Bounds on ground-state correlations in the t–J–V model on the two-leg ladder at n = 1/3

Spin-½ electrons move on an infinite one-dimensional lattice with sites A and B in each cell, and the operators c are projected so that no site is doubly occupied. Each cell's bonds, with the far end's cell offset in brackets, are of two types:
  α (legs): A–A(1), B–B(1)
  β (rungs): A–B
Each site has three bonds.

  H = Σ_bonds [−t T_ij + V n_i n_j + J(S_i·S_j − (1/4) n_i n_j)],

with T_ij = Σ_σ (c†_iσ c_jσ + h.c.), n_i = n_i↑ + n_i↓ and S_i the spin at i. Here t = 1, V = 2 and J = 1. There are n = 1/3 electrons per site, or 2/3 per cell, and e is the ground-state energy per site. What can be proved about ⟨n(A0) n(A1)⟩ and ⟨T(A0,A1)⟩ and about other local means, in any ground state averaged over the translations and point symmetries of H? Sites are named by position, so B1 is site B of cell 1.

Bounds and proved ranges are rounded outwards (lower ends down, upper ends up), and a tiny safety margin can shift even round values. Percentages and ratios come from the printed numbers.

Averaging also over spin rotations changes none of the means bounded here. The state's expectation values (moments) have the given density, and obey four more kinds of constraint. Minimizing and maximizing a mean over all symmetric moments that do so is a semidefinite program, whose dual certifies the range.

Positivity: ⟨O†O⟩ ≥ 0 for every O on one bond, and for all linear combinations of the following. Operators are taken from windows: those of radius 0 to 7, counted in bonds, around the site A0 hold 1, 4, 8, 12, 16, 20, 24 and 28 sites. The largest supplies c_i. That of radius 3 supplies S_i; n_i; c†_i c_j; c_i c_j; ñ_i c_j; S_i c_j; S_i S_j. Here a pair i, j is a bond; ñ_i = n_i − 2/3. Adjoints and all spin components are included. These involve 604 moments and give e ≥ −0.6844.

Energy: a ground state lies below every trial state. Uncorrelated sites, filled at random, have energy 7/24. A Fermi sea with one fixed spin direction on each site in a tripled cell (a net spin of 0.17 per site, densities that differ by up to 0.48 on equivalent sites) gives e ≤ −0.4733. Matrix-product states of bond dimension 16, 40 and 100 give e ≤ −0.6155, −0.6218 and −0.6230. So the moments' energy is held below −0.6230.

Stationarity: ⟨[H, O]⟩ = 0 for every number-conserving O. A search among O of low degree gave no independent equations with no new moments.

Stability: the state is a ground state of H − μN for some chemical potential μ, so ⟨O†[H − μN, O]⟩ ≥ 0. This is imposed for linear combinations of one-site operators from the window of radius 3. Since μ is unknown, they have to conserve N. For Hermitian O it is the sum rule ⟨[O, [H, O]]⟩ ≥ 0:
  O = n(A0) gives ⟨T(A0,B0)⟩ + 2⟨T(A0,A1)⟩ ≥ 0;
  O = Sᶻ(A0) gives 0.25⟨T(A0,B0)⟩ − (2/3)⟨S(A0)·S(B0)⟩ + 0.5⟨T(A0,A1)⟩ − (4/3)⟨S(A0)·S(A1)⟩ ≥ 0.

The table has the proved ranges as constraints are added, and then as some are weakened again.
constraints | ⟨n(A0) n(A1)⟩ | ⟨T(A0,A1)⟩ | seconds
single bonds and energy | 0.000 to 0.126 | 0.289 to 0.667 | <0.1
positivity and energy | 0.002 to 0.086 | 0.355 to 0.565 | 4
+ stationarity | 0.002 to 0.086 | 0.355 to 0.565 | 4
+ stability | 0.002 to 0.086 | 0.355 to 0.565 | 4
all four, with the mean-field ceiling −0.4733 | 0.000 to 0.139 | 0.192 to 0.581 | 4
no energy ceiling | 0.000 to 0.334 | −0.001 to 0.581 | 3
no energy ceiling and no stability | 0.000 to 0.334 | −0.581 to 0.581 | 3
For ⟨n(A0) n(A1)⟩, stationarity leaves the range as it is. With no ceiling it is 4.0 times as wide. For ⟨T(A0,A1)⟩, stationarity leaves the range as it is. With no ceiling it is 2.8 times as wide, and there stability cuts 50% of the range.

With all constraints, the proved ranges are these, beside uncertified values.
mean | bonds apart | proved range | best trial state | mean field
⟨T(A0,A1)⟩ | 1 | 0.355 to 0.565 | 0.454 | 0.430
⟨T(A0,B0)⟩ | 1 | 0.235 to 0.659 | 0.519 | 0.346
⟨T(A0,B1)⟩ | 2 | 0.157 to 0.478 | 0.363 | 0.154
⟨T(A0,A2)⟩ | 2 | −0.065 to 0.394 | 0.196 | 0.089
⟨T(A0,A3)⟩ | 3 | −0.249 to 0.274 | 0.0002 | 0.000
⟨S(A0)·S(B0)⟩ | 1 | −0.083 to 0.012 | −0.035 | 0.013
⟨S(A0)·S(A1)⟩ | 1 | −0.057 to 0.010 | −0.021 | 0.010
⟨S(A0)·S(B1)⟩ | 2 | −0.129 to 0.091 | −0.055 | 0.029
⟨S(A0)·S(A2)⟩ | 2 | −0.145 to 0.126 | −0.008 | 0.023
⟨S(A0)·S(A3)⟩ | 3 | −0.165 to 0.166 | 0.007 | 0.035
⟨n(A0) n(A1)⟩ | 1 | 0.002 to 0.086 | 0.050 | 0.038
⟨n(A0) n(B0)⟩ | 1 | 0.000 to 0.112 | 0.047 | 0.053
⟨n(A0) n(B1)⟩ | 2 | 0.046 to 0.194 | 0.108 | 0.118
⟨n(A0) n(A2)⟩ | 2 | 0.033 to 0.208 | 0.108 | 0.094
⟨n(A0) n(B2)⟩ | 3 | 0.017 to 0.202 | 0.109 | 0.119
⟨n(A0) n(A3)⟩ | 3 | 0.005 to 0.215 | 0.113 | 0.140

The sign of the spin correlation is left open for ⟨S(A0)·S(B0)⟩, ⟨S(A0)·S(A1)⟩, ⟨S(A0)·S(B1)⟩, ⟨S(A0)·S(A2)⟩ and ⟨S(A0)·S(A3)⟩. The ranges exclude the mean-field value of ⟨T(A0,B1)⟩ and ⟨S(A0)·S(B0)⟩. The energy itself is known to 6.7% of the 0.9147 gained over the uncorrelated sites: −0.6844 ≤ e ≤ −0.6230.